A sum of squares for free fermions on a graph of six sites and seven bonds

The c are fermion operators, and n = c†c. There are N particles. Enclose the lowest eigenvalue E₀ of
  (a) H = 2n₆ − (c†₁c₂ − 2c†₁c₃ − 2c†₂c₃ + c†₃c₄ − c†₃c₅ − c†₄c₆ − 2c†₅c₆ + h.c.); N = 4
  (b) H = −n₃ + (2c†₁c₂ − 3c†₁c₃ − 3c†₂c₃ − 3c†₃c₄ − 3c†₃c₅ + 2c†₄c₆ + 2c†₅c₆ + h.c.); N = 4

Bounds are rounded outwards (lower ones down, upper ones up). Unless stated otherwise, percentages come from the rounded numbers as printed.

(a) The aim is to write the energy as a constant plus squares A†A, whose means cannot be negative. H is unchanged by complex conjugation and the site permutation (1 2). Average the ground state over the group that these generate, and write ≃ between operators that then have equal means. Then H ≃ 2n₆ − 2c†₁c₂ + 8c†₁c₃ − 2c†₃c₄ + 2c†₃c₅ + 2c†₄c₆ + 4c†₅c₆. Take
  A₁ = c₃ + c₅ + 3c₆
    A₁†A₁ = n₃ + n₅ + 9n₆ + (c†₃c₅ + 3c†₃c₆ + 3c†₅c₆ + h.c.) ≃ n₃ + n₅ + 9n₆ + 2c†₃c₅ + 6c†₃c₆ + 6c†₅c₆
  A₂ = 4c†₃ + 7c†₄ − 4c†₅
    A₂†A₂ = 81 − 16n₃ − 49n₄ − 16n₅ − (28c†₃c₄ − 16c†₃c₅ − 28c†₄c₅ + h.c.) ≃ 81 − 16n₃ − 49n₄ − 16n₅ − 56c†₃c₄ + 32c†₃c₅ + 56c†₄c₅
  A₃ = 16c†₁ + 3c†₂ − 10c†₃
    A₃†A₃ = 365 − 256n₁ − 9n₂ − 100n₃ − (48c†₁c₂ − 160c†₁c₃ − 30c†₂c₃ + h.c.) ≃ 365 − 265n₁ − 100n₃ − 96c†₁c₂ + 380c†₁c₃
  A₄ = c†₃ − 4c†₄ − 7c†₅ + 6c†₆
    A₄†A₄ = 102 − n₃ − 16n₄ − 49n₅ − 36n₆ + (4c†₃c₄ + 7c†₃c₅ − 6c†₃c₆ − 28c†₄c₅ + 24c†₄c₆ + 42c†₅c₆ + h.c.) ≃ 102 − n₃ − 16n₄ − 49n₅ − 36n₆ + 8c†₃c₄ + 14c†₃c₅ − 12c†₃c₆ − 56c†₄c₅ + 48c†₄c₆ + 84c†₅c₆
  (Σn − 4) ≃ −4 + 2n₁ + n₃ + n₄ + n₅ + n₆, whose mean is 0
Let W = 4A₁†A₁ + 2A₂†A₂ + A₃†A₃ + 2A₄†A₄ + 132(Σn − 4), and compare it with the energy term by term:
operator | coefficient in W | in 48H
c†₁c₂ | −96 | −96
c†₁c₃ | 380 | 384
c†₃c₄ | 2·(−56) + 2·8 = −96 | −96
c†₃c₅ | 4·2 + 2·32 + 2·14 = 100 | 96
c†₄c₆ | 2·48 = 96 | 96
c†₅c₆ | 4·6 + 2·84 = 192 | 192
n₆ | 4·9 + 2·(−36) + 132 = 96 | 96
n₃ | 4 + 2·(−16) − 100 + 2·(−1) + 132 = 2 | 0
c†₃c₆ | 4·6 + 2·(−12) = 0 | 0
n₅ | 4 + 2·(−16) + 2·(−49) + 132 = 6 | 0
n₄ | 2·(−49) + 2·(−16) + 132 = 2 | 0
c†₄c₅ | 2·56 + 2·(−56) = 0 | 0
n₁ | −265 + 132·2 = −1 | 0
1 | 2·81 + 365 + 2·102 + 132·(−4) = 203 | 0
So 48H ≃ W − 203 + n₁ − 2n₃ − 2n₄ − 6n₅ + 4c†₁c₃ − 4c†₃c₅. As ⟨W⟩ ≥ 0 and products of n's have means in [0, 1] and the other terms in [−½, ½], E₀ ≥ (−203 − 2 − 2 − 6 − 2 − 2)/48 = −217/48 ≥ −4.5209.

For an upper bound, take the state (unnormalized; a ket lists its sites' occupations, and its own creation operators stand in the order of those sites):
  2|111100⟩ + 3|111010⟩ − 2|111001⟩ + 7|110110⟩ − 4|110101⟩ + 2|110011⟩ − 4|101110⟩ + 2|101101⟩ − |101011⟩ + 4|011110⟩ − 2|011101⟩ + |011011⟩ on sites 1, 2, 3, 4, 5 and 6, with ⟨c†₁c₂⟩ = −21/128, ⟨c†₁c₃⟩ = ⟨c†₂c₃⟩ = −19/64, ⟨c†₃c₄⟩ = 29/128, ⟨c†₃c₅⟩ = −9/64, ⟨c†₄c₆⟩ = −13/64, ⟨c†₅c₆⟩ = −25/64, ⟨n₆⟩ = 17/64
This gives −2·(−21/128) + 8·(−19/64) − 2·(29/128) + 2·(−9/64) + 2·(−13/64) + 4·(−25/64) = −19/4 from the hopping and 2·(17/64) = 17/32 from the site terms. So ⟨H⟩ = −135/32 ≤ −4.2187.

Hence −4.5209 ≤ E₀ ≤ −4.2187, a gap of 6.4% of the energy that the trial state gains by hopping (4.75). Numerically (uncertified) E₀ ≈ −4.2429, so the lower bound has 92% of the slack. Of the unrounded lower bound's slack in the ground state, in shares rounded to add up, the squares in turn hold 36%, under 1%, 1%, 8%, and the leftover terms 55%.

(b) H is unchanged by complex conjugation and the site permutations (1 2) and (4 5). Average the ground state over the group that these generate, and write ≃ between operators that then have equal means. Then H ≃ −n₃ + 4c†₁c₂ − 12c†₁c₃ − 12c†₃c₄ + 8c†₄c₆. Take
  A₁ = 6c₁ + 6c₂ − 10c₃ + 5c₄ + 6c₅ + 3c₆
    A₁†A₁ = 36n₁ + 36n₂ + 100n₃ + 25n₄ + 36n₅ + 9n₆ + (36c†₁c₂ − 60c†₁c₃ + 30c†₁c₄ + 36c†₁c₅ + 18c†₁c₆ − 60c†₂c₃ + 30c†₂c₄ + 36c†₂c₅ + 18c†₂c₆ − 50c†₃c₄ − 60c†₃c₅ − 30c†₃c₆ + 30c†₄c₅ + 15c†₄c₆ + 18c†₅c₆ + h.c.) ≃ 72n₁ + 100n₃ + 61n₄ + 9n₆ + 72c†₁c₂ − 240c†₁c₃ + 264c†₁c₄ + 72c†₁c₆ − 220c†₃c₄ − 60c†₃c₆ + 60c†₄c₅ + 66c†₄c₆
  A₂ = 8c†₁ − 5c†₂ − 2c†₄ − 8c†₅ + 9c†₆
    A₂†A₂ = 238 − 64n₁ − 25n₂ − 4n₄ − 64n₅ − 81n₆ + (40c†₁c₂ + 16c†₁c₄ + 64c†₁c₅ − 72c†₁c₆ − 10c†₂c₄ − 40c†₂c₅ + 45c†₂c₆ − 16c†₄c₅ + 18c†₄c₆ + 72c†₅c₆ + h.c.) ≃ 238 − 89n₁ − 68n₄ − 81n₆ + 80c†₁c₂ + 60c†₁c₄ − 54c†₁c₆ − 32c†₄c₅ + 180c†₄c₆
  A₃ = 8c†₂ + 10c†₃ + 8c†₄ − c†₆
    A₃†A₃ = 229 − 64n₂ − 100n₃ − 64n₄ − n₆ − (80c†₂c₃ + 64c†₂c₄ − 8c†₂c₆ + 80c†₃c₄ − 10c†₃c₆ − 8c†₄c₆ + h.c.) ≃ 229 − 64n₁ − 100n₃ − 64n₄ − n₆ − 160c†₁c₃ − 128c†₁c₄ + 16c†₁c₆ − 160c†₃c₄ + 20c†₃c₆ + 16c†₄c₆
  (Σn − 4) ≃ −4 + 2n₁ + n₃ + 2n₄ + n₆, whose mean is 0
Let W = A₁†A₁ + 2A₂†A₂ + 3A₃†A₃ + 149(Σn − 4):
operator | in W | in 60H
c†₁c₂ | 72 + 2·80 = 232 | 240
c†₁c₃ | −240 + 3·(−160) = −720 | −720
c†₃c₄ | −220 + 3·(−160) = −700 | −720
c†₄c₆ | 66 + 2·180 + 3·16 = 474 | 480
n₃ | 100 + 3·(−100) + 149 = −51 | −60
n₁ | 72 + 2·(−89) + 3·(−64) + 149·2 = 0 | 0
c†₁c₄ | 264 + 2·60 + 3·(−128) = 0 | 0
c†₁c₆ | 72 + 2·(−54) + 3·16 = 12 | 0
c†₃c₆ | −60 + 3·20 = 0 | 0
n₄ | 61 + 2·(−68) + 3·(−64) + 149·2 = 31 | 0
c†₄c₅ | 60 + 2·(−32) = −4 | 0
n₆ | 9 + 2·(−81) + 3·(−1) + 149 = −7 | 0
1 | 2·238 + 3·229 + 149·(−4) = 567 | 0
So 60H ≃ W − 567 − 9n₃ − 31n₄ + 7n₆ + 8c†₁c₂ − 12c†₁c₆ − 20c†₃c₄ + 4c†₄c₅ + 6c†₄c₆. Thus E₀ ≥ (−567 − 9 − 31 − 4 − 6 − 10 − 2 − 3)/60 = −158/15 ≥ −10.5334.

For an upper bound, take the state:
  4|110110⟩ − 3|110101⟩ + 3|110011⟩ + 4|101110⟩ − 4|101101⟩ + 4|101011⟩ + 3|100111⟩ − 4|011110⟩ + 4|011101⟩ − 4|011011⟩ − 3|010111⟩ on sites 1, 2, 3, 4, 5 and 6, with ⟨c†₁c₂⟩ = −57/148, ⟨c†₁c₃⟩ = ⟨c†₂c₃⟩ = 10/37, ⟨c†₃c₄⟩ = ⟨c†₃c₅⟩ = 6/37, ⟨c†₄c₆⟩ = ⟨c†₅c₆⟩ = −11/37, ⟨n₃⟩ = 24/37
This gives 4·(−57/148) − 12·(10/37) − 12·(6/37) + 8·(−11/37) = −337/37 from the hopping and −24/37 from the site terms. So ⟨H⟩ = −361/37 ≤ −9.7567.

Hence −10.5334 ≤ E₀ ≤ −9.7567, a gap of 8.5% of the energy that the trial state gains by hopping (9.108). Numerically E₀ ≈ −10.0101, so the lower bound has 67% of the slack. The squares hold 4%, 1%, 1%, and the leftover terms 94%.